An off-centre donor in a parabolic well

The confinement has ω_z = 0.5. In effective atomic units and without spin, H = ½p² + 0.125(z − 2)² − 1/r. Enclose E, the second level with L_z = m = 0, in the 3D continuum.

Bounds, including intermediate ones, are rounded outwards (lower ones down, upper ones up). Gaps and percentages come from the printed numbers.

Expanded, H = H₀ − 1/r with H₀ = ½p² + 0.125z² − ½z + 0.5. Its spectrum in the sector starts at E₀ = 0.5·0.5 = 0.25.

Dropping the harmonic terms leaves the Coulomb level n = 2, so E ≥ −1/8. Giving 0.36p² to the attraction puts its level n = 2 at −0.125/0.72. Then H₀ − 0.36p² starts at 0.25·√0.28 ≥ 0.1322. Together, E ≥ −0.0415.

To prove E ≥ ε, show that H − ε has at most one negative eigenvalue. For a share t of the kinetic energy, write H − ε = [t(p² + λ²)/2 − 1/r] + W. The bracket is diagonal in the Sturmians, which are Coulomb functions with the common exponent λ and ⟨1/r⟩ = 1. Its entries are tλn − 1, with n = radial nodes + ℓ + 1, so only the first few are negative. If W ≥ 0, then W ≥ WP(PWP)⁻¹PW for any projector P (Aronszajn), and with P on a few Sturmians that leaves a finite matrix.

Now P takes all Sturmians with n ≤ N. The upper bound is Rayleigh–Ritz's in the same shells, with its own λ, and both are checked in interval arithmetic.
N | functions | λ | t | lower | upper | gap/binding | seconds, given λ
2 | 3 | 0.95 | 0.45 | −0.02 | 0.48 | 4.1 | 0.02
3 | 6 | 1 | 0.32 | 0.046 | 0.33 | 2.4 | 0.02
5 | 15 | 1 | 0.24 | 0.097 | 0.203 | 0.88 | 0.02
7 | 28 | 1.2 | 0.161 | 0.113 | 0.161 | 0.40 | 0.03
10 | 55 | 1.2 | 0.152 | 0.1197 | 0.140 | 0.17 | 0.05
14 | 105 | 1.5 | 0.099 | 0.1248 | 0.1318 | 0.058 | 0.06
20 | 210 | 2 | 0.057 | 0.12848 | 0.12955 | 0.0089 | 0.1
28 | 406 | 2 | 0.056 | 0.129236 | 0.129317 | 6.7e-4 | 0.5
36 | 666 | 2 | 0.056 | 0.1293020 | 0.1293079 | 4.9e-5 | 2
The binding energy obeys 0.1206921 ≤ E₀ − E ≤ 0.1206980, and relative gaps use its lower end. The earlier lower bounds fall short of the best upper one by 211% (free atom) and 142% (shared kinetic energy). For a host like ZnSe (mass 0.16, permittivity 9) the energy unit is 53.8 meV, so this level lies about 6.49 meV below E₀.

Keeping only the lowest angular momenta, at N = 20 and the same λ, with t searched afresh:
max ℓ | its weight in ψ at N = 36 (uncertified) | lower | upper
0 | 0.4449 | −0.16 | 0.95
1 | 0.1255 | −0.10 | 0.31
2 | 0.1217 | −0.03 | 0.28
3 | 0.1679 | 0.043 | 0.214
4 | 0.0167 | 0.066 | 0.192

The best Ritz function's moments (uncertified) are ⟨1/r⟩ ≈ 0.276, ⟨x² + y²⟩ ≈ 40.1, ⟨z²⟩ ≈ 4.60 and ⟨z⟩ ≈ 1.84.

Other levels, bounded the same way:
sector | level | lower | upper | level − E ≥ | ≤
m = 1 | 1 | 0.11004 | 0.11006 | −0.01927 | −0.01924
m = 2 | 1 | 0.1785 | 0.1805 | 0.0491 | 0.0512
m = 0 | 1 | −0.13127 | −0.13126 | −0.26058 | −0.26056

Varying the offset, which leaves E₀ the same:
offset | binding at least | at most
0.2 | 0.14711 | 0.14714
1.2 | 0.14159 | 0.14162
2 | 0.12069 | 0.12070
2.6 | 0.09714 | 0.09758